Ground-state positivity for the cluster model in a field on a graph of six sites and six bonds

Each site has a spin ½ with Pauli matrices X, Y, Z, and a string is a product of these. Without a trial state, bound ⟨O⟩ from below in every ground state, for
  H = −2X₁Z₂ − 2Z₁X₂Z₃ − 2Z₂X₃Z₄Z₅ − 2Z₃X₄Z₅ − 2Z₃Z₄X₅Z₆ − 2Z₅X₆ − 2X₁ − X₂ − 3X₃ − 3X₄ − 3X₅ − 2X₆
    O = Z₁X₂Z₃

Lower bounds are rounded down. Percentages come from the rounded numbers as printed.

No operator A can lower a ground state's energy E₀, so ⟨A†[H, A]⟩ = ⟨A†(H − E₀)A⟩ ≥ 0. Write Re for the Hermitian part. Squares have nonnegative means in any state. Take
  A₁ = 3X₁ + iY₁X₂Z₃
    [H, A₁] = −12iY₁X₂Z₃ − 4X₁ + 4Z₁X₂Z₃ − 6Y₁X₂Y₃
    Re(A₁†[H, A₁]) = −24 + 40Z₁X₂Z₃ + 4X₁ + 6X₃
  A₂ = 2 − 5Z₁X₂Z₃ + 2iY₁X₂Z₃ + 3iZ₁X₂Y₃
    A₂†A₂ = 42 − 20Z₁X₂Z₃ − 20X₁ − 30X₃ + 12X₁X₃
Let W = 5Re(A₁†[H, A₁]) + A₂†A₂, and compare it with O term by term:
operator | coefficient in W | in 180·O
Z₁X₂Z₃ | 5·40 − 20 = 180 | 180
X₁ | 5·4 − 20 = 0 | 0
X₃ | 5·6 − 30 = 0 | 0
X₁X₃ | 12 | 0
1 | 5·(−24) + 42 = −78 | 0
So 180·O = W + 78 − 12X₁X₃. As ⟨W⟩ ≥ 0 and no string's mean exceeds 1 in size, ⟨O⟩ ≥ (78 − 12)/180 = 11/30 ≥ 0.3666.

Numerically (uncertified) the mean is 0.456, of which the bound proves 80%.